The head of the 1 ← 0 band of ²⁰⁶Pb¹⁹F⁺

For the ¹Σ⁺ state of ²⁰⁶Pb¹⁹F⁺, let ρ = r/(1.977 Å) > 0 be the scaled bond length and z = 1 − 1/ρ. At rotational quantum number J, in cm⁻¹,

H_J = 0.248(−d²/dρ² + J(J + 1)/ρ²) + V, V = 399700z² − 467000z³ − 295000z⁴ − 1468000z⁵ + 20000000z⁶.

The constant B = 0.248 belongs to the reduced mass 17.394 u. V was fitted to CCSD(T)/def2-TZVPP energies from 1.79 to 2.30 Å (rms error 2 cm⁻¹ about its unrounded minimum) and made to keep a single well outside that range; the rounded numbers define H_J.

Its eigenvalues are E(v, J), v = 0, 1, …. The R branch has lines R(J) = E(1, J + 1) − E(0, J). Find a J at which they stop rising and turn back, and prove it. All claims are about this model, not about experiment.

Bounds, including derived ones, are rounded outwards (lower ones down, upper ones up). Widths come from the rounded bounds, not all of which are printed.

An uncertified grid solution has rotational constants B₀ = 0.247361 and B₁ = 0.246079. With m = J + 1 the lines are then near 624.71 + 0.49344m − 0.001282m², highest at J ≈ 191.4. The centrifugal term −4Dm³, with D = 0.248²/399700 = 1.54×10⁻⁷, moves this to 170.3, and the grid's own lines peak at J = 167. A proof needs opposite signs for

R(167) − R(166) = E(1, 168) − E(1, 167) − E(0, 167) + E(0, 166),
R(168) − R(167) = E(1, 169) − E(1, 168) − E(0, 168) + E(0, 167).

Upper bounds alone decide neither. Sharp lower bounds up to v = 1 need a rough one on v = 2. Sturm's theorem gives V ≥ 304000(z + 0.0035)² − 17 on z < 1. This Kratzer potential has the exact levels 304000·1.0035²·(1 − g/n²) − 17, with g = 304000/0.248 = 1225806.45 and n = v + ½ + √(g + (J + ½)²). Hence E(2, 166) ≥ 8085.6 (n = 1122.110960), E(2, 167) ≥ 8164.8 (n = 1122.260109), E(2, 168) ≥ 8244.5 (n = 1122.410131) and E(2, 169) ≥ 8324.5 (n = 1122.561026).

At J = 168, the 2 functions ρ^(1236 + k) exp(−1210ρ), k = 0, 1, have Ritz values θ = 7212.672, 7800.719, rounded up. The residuals (H − θᵢ)φᵢ of the Ritz vectors have the Gram matrix

G ≈ [86.72, −18.09; −18.09, 336.7].

The distances to 8244.5 are d = 1032, 443.8. Lehmann's lower bounds are the eigenvalues of the matrix form of Temple's formula,

θᵢδᵢⱼ − Gᵢⱼ/√(dᵢdⱼ) ≈ [7212.588, 0.027; 0.027, 7799.960],

namely E(0, 168) ≥ 7212.587 and E(1, 168) ≥ 7799.959.

The table's first two rows take their upper bounds from ρ^1236 to ρ^1237, times exp(−1210ρ), and each later row adds one power at either end. Widths of enclosures are relative to 2B = 0.496, the spacing of lines near the band's origin. Bounds that are not printed are kept to 7 decimals. Lehmann's times leave out optimizing the Kratzer potential and the exponents.

lower bounds | width of E(0, 168) | width of E(1, 168) | R(167) − R(166) | R(168) − R(167) | time
Kratzer | 6560% | 17700% | [−121, 121] | [−121, 121] | 200 ms
Lehmann, 2 functions | 17% | 153% | [−1.0, 0.9] | [−0.9, 0.9] | 20 ms
Lehmann, 4 functions | 0.12% | 151% | [−0.8, 0.8] | [−0.8, 0.8] | 20 ms
Lehmann, 6 functions | 0.0067% | 0.10% | [0.0010, 0.0022] | [−0.0024, −0.0012] | 30 ms
Lehmann, 8 functions | 4.0×10⁻⁵% | 0.0018% | [0.001608, 0.001625] | [−0.001783, −0.001762] | 30 ms
Lehmann, 10 functions | 2.0×10⁻⁵% | 6.0×10⁻⁵% | [0.0016169, 0.0016176] | [−0.0017719, −0.0017711] | 40 ms

Both signs are first decided with 6 functions. The last row gives

J | E(0, J) | E(1, J + 1) | R(J)
166 | [7052.7170593, 7052.7170594] | [7720.7898513, 7720.7898515] | [668.0727919, 668.0727922]
167 | [7132.4485712, 7132.4485713] | [7800.5229804, 7800.5229807] | [668.0744091, 668.0744095]
168 | [7212.6224002, 7212.6224003] | [7880.6950379, 7880.6950382] | [668.0726376, 668.0726380]

So the R branch of ²⁰⁶Pb¹⁹F⁺ turns back at J = 167, about 43.4 cm⁻¹ above the band's origin. The rigid estimate 191.4 is 24 lines too late, and the corrected one, 170.3, is 3 lines too late.

Gaps and ratios use the printed bounds unless stated. Intermediate decimals and uncertified values are each rounded from full precision.